Effective mass along ∇x from the ground state's density, in a hexagonal lattice with plane group p6mm

In the infinite continuum, H = −∇² + (∇²√ρ)/√ρ has ground state √ρ, where

ρ = 1 + 0.06 C₁ + 0.2 C₂ − 0.1 C₃ − 0.08 C₄
C₁ = cos x + cos y + cos(x − y)
C₂ = cos(2x − y) + cos(x − 2y) + cos(x + y)
C₃ = cos 2x + cos 2y + cos(2x − 2y)
C₄ = cos 3x + cos 3y + cos(3x − 3y)

The coordinates are the phases of the reciprocal basis vectors, in which ∇² = ∂x² + ∂x∂y + ∂y². For small k along ∇x the lowest band is φ|k|². Bound φ = m/m*, which is also a mean-field condensate's superfluid fraction at this density.

Bounds are rounded outwards (lower ones down, upper ones up). Percentages come from the printed numbers.

For periodic u, the state √ρ exp(iκ(x + u)) has energy κ²J, where J = ⟨ρ|∇(x + u)|²⟩ is a mean over the cell. The best u is exact to order κ², so φ = min J. Subdividing the cell proves 0.39 ≤ ρ ≤ 1.43, so φ ≥ 0.39. By Cauchy–Schwarz, any conserved current also gives a lower bound. A uniform one gives φ ≥ 1/⟨1/ρ⟩ ≥ 0.88. At fixed x, ρ averages to 1 + 0.06 cos x − 0.1 cos 2x − 0.08 cos 3x, so the best u(x) gives the harmonic mean of that, φ ≤ 0.991.

Any u has a residual r = ∇·ρ∇(x + u), and correcting it would lower J by exactly ⟨r (−∇·ρ∇)⁻¹ r⟩. Replacing ρ there by its extremes puts the minimum between J − R/0.39 and J − R/1.43, where R = ⟨r (−∇²)⁻¹ r⟩. These 25 waves are needed, with −∇²f = tf:

wave | t | mean square
f₁ = sin x | 1 | 1/2
f₂ = sin y + sin(x − y) | 1 | 1
f₃ = sin(2x − y) + sin(x + y) | 3 | 1
f₄ = sin 2x | 4 | 1/2
f₅ = sin 2y + sin(2x − 2y) | 4 | 1
f₆ = sin 3x | 9 | 1/2
f₇ = sin 3y + sin(3x − 3y) | 9 | 1
f₈ = sin(3x − y) + sin(2x + y) | 7 | 1
f₉ = sin(3x − 2y) + sin(x + 2y) | 7 | 1
f₁₀ = sin(2x − 3y) − sin(x − 3y) | 7 | 1
f₁₁ = sin(4x − 2y) + sin(2x + 2y) | 12 | 1
f₁₂ = sin(4x − y) + sin(3x + y) | 13 | 1
f₁₃ = sin(4x − 3y) + sin(x + 3y) | 13 | 1
f₁₄ = sin(3x − 4y) − sin(x − 4y) | 13 | 1
f₁₅ = sin 4x | 16 | 1/2
f₁₆ = sin 4y + sin(4x − 4y) | 16 | 1
f₁₇ = sin(5x − 2y) + sin(3x + 2y) | 19 | 1
f₁₈ = sin(5x − 3y) + sin(2x + 3y) | 19 | 1
f₁₉ = sin(3x − 5y) − sin(2x − 5y) | 19 | 1
f₂₀ = sin(5x − y) + sin(4x + y) | 21 | 1
f₂₁ = sin(5x − 4y) + sin(x + 4y) | 21 | 1
f₂₂ = sin 5x | 25 | 1/2
f₂₃ = sin 5y + sin(5x − 5y) | 25 | 1
f₂₄ = sin(6x − 3y) + sin(3x + 3y) | 27 | 1
f₂₅ = sin 6x | 36 | 1/2

∇x·∇C₁ = −f₁ − 0.5 f₂, ∇x·∇C₂ = −1.5 f₃, ∇x·∇C₃ = −2 f₄ − f₅ and ∇x·∇C₄ = −3 f₆ − 1.5 f₇. So u = 0 has r = −0.06 f₁ − 0.03 f₂ − 0.3 f₃ + 0.2 f₄ + 0.1 f₅ + 0.24 f₆ + 0.12 f₇ and R = 0.06²×(1/2)/1 + 0.03²×1/1 + 0.3²×1/3 + 0.2²×(1/2)/4 + 0.1²×1/4 + 0.24²×(1/2)/9 + 0.12²×1/9 ≈ 0.04500, giving 0.884 ≤ φ ≤ 0.969. Next vary u in f₃, f₄, f₅ and f₆.

−∇·(C₁∇f₃) = (3/2) f₁ + (3/4) f₂ + 3 f₄ + (3/2) f₅ + (9/4) f₈ + (9/4) f₉
−∇·(C₂∇f₃) = (3/4) f₃ + (9/2) f₆ + (9/4) f₇ + 3 f₁₁
−∇·(C₃∇f₃) = (3/2) f₈ + (3/2) f₁₀ + 3 f₁₂ + 3 f₁₃
−∇·(C₄∇f₃) = (3/4) f₃ + (3/2) f₁₁ + (15/4) f₂₀ + (15/4) f₂₁
−∇·(C₁∇f₄) = f₁ + (3/2) f₃ + 3 f₆ + (5/2) f₈
−∇·(C₂∇f₄) = (1/2) f₂ + 2 f₉ + (7/2) f₁₂
−∇·(C₃∇f₄) = f₅ + 3 f₁₁ + 4 f₁₅
−∇·(C₄∇f₄) = f₁ + (1/2) f₁₀ + (7/2) f₁₈ + 5 f₂₂
−∇·(C₁∇f₅) = f₂ + (3/2) f₃ + 3 f₇ + (5/2) f₉ + (5/2) f₁₀
−∇·(C₂∇f₅) = f₁ − (1/2) f₂ + 2 f₈ − 2 f₁₀ + (7/2) f₁₃ + (7/2) f₁₄
−∇·(C₃∇f₅) = 2 f₄ − f₅ + 3 f₁₁ + 4 f₁₆
−∇·(C₄∇f₅) = f₂ + (1/2) f₈ − (1/2) f₉ + (7/2) f₁₇ − (7/2) f₁₉ + 5 f₂₃
−∇·(C₁∇f₆) = 3 f₄ + (15/4) f₈ + (21/4) f₁₂ + 6 f₁₅
−∇·(C₂∇f₆) = (9/4) f₃ + (9/2) f₁₁ + (27/4) f₂₀
−∇·(C₃∇f₆) = (3/2) f₁ + 3 f₉ + 6 f₁₇ + (15/2) f₂₂
−∇·(C₄∇f₆) = (9/4) f₇ + (27/4) f₂₄ + 9 f₂₅

With coefficients c₃, c₄, c₅ and c₆, J = 1 + 0.6 c₃ − 0.2 c₄ − 0.2 c₅ − 0.24 c₆ + 3.09 c₃² + 0.18 c₃c₄ + 0.18 c₃c₅ + 0.9 c₃c₆ + 2 c₄² − 0.2 c₄c₅ + 0.18 c₄c₆ + 4.1 c₅² + 4.5 c₆². Near its minimum, u = −0.1 f₃ + 0.05 f₄ + 0.03 f₅ + 0.04 f₆ has J ≈ 0.9562 and
r = −0.05 f₁ − 0.0269 f₂ − 0.0162 f₃ + 0.0168 f₄ − 0.009 f₅ − 0.039 f₆ + 0.1668 f₇ − 0.0288 f₈ − 0.0002 f₉ − 0.0055 f₁₀ + 0.036 f₁₁ − 0.0776 f₁₂ − 0.051 f₁₃ − 0.021 f₁₄ + 0.0056 f₁₅ + 0.012 f₁₆ + 0.0324 f₁₇ + 0.014 f₁₈ − 0.0084 f₁₉ − 0.084 f₂₀ − 0.03 f₂₁ + 0.05 f₂₂ + 0.012 f₂₃ + 0.0216 f₂₄ + 0.0288 f₂₅.
Then R ≈ 0.00676 (its largest parts being 46% from f₇, 18% from f₁ and 11% from f₂), so 0.938 ≤ φ ≤ 0.952. The best u has the symmetry of ∇x·∇ρ, and all such waves up to a cutoff give:

symmetrized waves in u | J ≤ | φ ≥ | φ ≤ | width/(1 − φ) | time
10 with t ≤ 9 | 0.9511 | 0.9468 | 0.9499 | 6.1% | 1 ms
22 with t ≤ 21 | 0.94938 | 0.94848 | 0.94914 | 1.3% | 1 ms
51 with t ≤ 52 | 0.948978 | 0.948943 | 0.948968 | 0.049% | 1 ms
115 with t ≤ 124 | 0.94896106 | 0.94896078 | 0.94896099 | 0.00041% | 2 ms

So 1.05378409 ≤ m*/m ≤ 1.05378434. Second order in ρ − 1 gives 1 − 0.04500, which is provably too high, by about 12% of 1 − φ.

Changing the modulation gives:

ρ | second order | certified φ
1 + 0.03 C₁ + 0.1 C₂ − 0.05 C₃ − 0.04 C₄ | 0.9888 | [0.9882, 0.9883]
1 − 0.03 C₁ − 0.1 C₂ + 0.05 C₃ + 0.04 C₄ | 0.9888 | [0.9890, 0.9891]
1 + 0.2 C₂ − 0.1 C₃ − 0.08 C₄ | 0.9577 | [0.9520, 0.9521]
1 + 0.06 C₁ − 0.1 C₃ − 0.08 C₄ | 0.9850 | [0.9851, 0.9852]
1 + 0.06 C₁ + 0.2 C₂ − 0.08 C₄ | 0.9625 | [0.9589, 0.9590]
1 + 0.06 C₁ + 0.2 C₂ − 0.1 C₃ | 0.9598 | [0.9578, 0.9579]